The ground state's angular momentum in a quantum ring in a uniform field

The Hamiltonian H = (−i∇ − A)² − 16r² acts on the continuum ring 1/2 < r < 1, with ∂ψ/∂r = 0 at r = 1/2 and ψ = 0 at r = 1. The field is B = 6, in the hole too, so A_φ = 3r. Which angular factor e^(imφ) has the lowest level E, and what is E?

Bounds are rounded outwards (lower ones down, upper ones up). Gaps come from the printed numbers.

The enclosed flux is Φ = 3r² quanta, and sector m has the potential (m − Φ)²/r² − 16r². Since 0.75 ≤ Φ ≤ 3, any m < 0 or m > 3 has a higher potential everywhere than the nearer of those two, and can't be lowest. Put r = 1/2 + ½x and call the radial function f(x). For f > 0 obeying the boundary conditions, a sector's lowest level lies within the range of Hf/f (Barta). When its numerator and denominator are expanded in x^j(1 − x)^(n − j), with n the larger degree, Hf/f is a weighted mean of the ratios of their coefficients. Numerical solutions suggest separating the sectors at 7.

m = 1: Hf = [−(16 + 32x + 16x²)f″ − (16 + 16x)f′ − (15 + 76x + 66x² + 28x³ + 7x⁴)f]/(4 + 8x + 4x²), with f′(0) = 0.
  f = (1 − x)(11 + 11x − x² − 7x³ + 2x⁴), f′ = −24x − 18x² + 36x³ − 10x⁴,
  Hf/f = (219 + 1111x + 1045x² − 789x³ − 617x⁴ + 261x⁵ + 71x⁶ − 7x⁷ − 14x⁸)/(44 + 132x + 128x² + 8x³ − 52x⁴ − 12x⁵ + 8x⁶).
The ratios are 219/44 ≈ 4.98, 2863/484 ≈ 5.92, 14954/2284 ≈ 6.55, 41076/6012 ≈ 6.83, 65328/9608 ≈ 6.80, 61952/9504 ≈ 6.52, 34400/5664 ≈ 6.07, 10304/1856 ≈ 5.55, 1280/256 ≈ 5.00, all below 7.

m = 0: Hf = [−(16 + 16x)f″ − 16f′ − (7 + 21x + 21x² + 7x³)f]/(4 + 4x).
  f = (1 − x)(8 + 8x − x² − 3x³), f′ = −18x − 6x² + 12x³,
  Hf/f = (232 + 832x + 439x² − 182x³ + 28x⁴ + 70x⁵ + 21x⁶)/(32 + 64x + 28x² − 16x³ − 12x⁴).
The ratios are 232/32 ≈ 7.25, 2224/256 ≈ 8.69, 8079/828 ≈ 9.76, 14534/1376 ≈ 10.56, 13916/1228 ≈ 11.33, 6888/552 ≈ 12.48, 1440/96 ≈ 15.00, all above 7.

m = 2: Hf = [−(16 + 32x + 16x²)f″ − (16 + 16x)f′ + (9 − 124x − 90x² − 28x³ − 7x⁴)f]/(4 + 8x + 4x²).
  f = (1 − x)(5 + 5x + 2x² − 5x³ + x⁴), f′ = −6x − 21x² + 24x³ − 5x⁴,
  Hf/f = (141 + 481x + 724x² − 467x³ − 126x⁴ + 235x⁵ + 36x⁶ + 7x⁷ − 7x⁸)/(20 + 60x + 68x² + 16x³ − 28x⁴ − 12x⁵ + 4x⁶).
The ratios are 141/20 ≈ 7.05, 1609/220 ≈ 7.31, 8039/1048 ≈ 7.67, 21874/2804 ≈ 7.80, 35104/4572 ≈ 7.68, 34272/4616 ≈ 7.42, 20224/2800 ≈ 7.22, 6784/928 ≈ 7.31, 1024/128 ≈ 8.00, all above 7.

m = 3: Hf = [−(16 + 32x + 16x²)f″ − (16 + 16x)f′ + (65 − 172x − 114x² − 28x³ − 7x⁴)f]/(4 + 8x + 4x²).
  f = (1 − x)(5 + 5x + x² − 3x³), f′ = −8x − 12x² + 12x³,
  Hf/f = (453 + 361x + 171x² − 309x³ + 227x⁴ + 279x⁵ + 77x⁶ + 21x⁷)/(20 + 60x + 64x² + 16x³ − 20x⁴ − 12x⁵).
The ratios are 453/20 ≈ 22.65, 3532/200 ≈ 17.66, 11850/844 ≈ 14.04, 21816/1936 ≈ 11.27, 23776/2584 ≈ 9.20, 15744/1984 ≈ 7.94, 6272/800 ≈ 7.84, 1280/128 ≈ 10.00, all above 7.

So the ground state has m = 1. Polynomials fitted to flatten Hf/f about the numerical energies, checked exactly, for it and for m = 2, which lies about 1.28 higher:
degree | E ≥ | E ≤ | m = 2 level ≥ | ≤ | E's gap/splitting | seconds
3 | 2.0 | 9.6 | −1 | 16 | 5.9 | 0.006
4 | 5.7 | 7.1 | 6.6 | 9.7 | 1.1 | 0.01
6 | 6.191 | 6.210 | 7.42 | 7.54 | 0.015 | 0.02
8 | 6.20036 | 6.20072 | 7.4761 | 7.4810 | 2.8e-4 | 0.02
11 | 6.20053942 | 6.20053961 | 7.478423 | 7.478491 | 1.5e-7 | 0.03

The candidate sectors' lowest levels are about 9.749 (m = 0), 6.201 (m = 1), 7.478 (m = 2) and 13.350 (m = 3).

The lowest sector as B is scaled:
factor | m | lower | upper
0.3 | 0 | 6.0601 | 6.0602
0.55 | 1 | 6.0600 | 6.0601
0.85 | 1 | 5.9730 | 5.9731
1 | 1 | 6.2005 | 6.2006
1.1 | 1 | 6.4515 | 6.4516
So E is lower at factor 0.85 than at 0.55, although the field is stronger.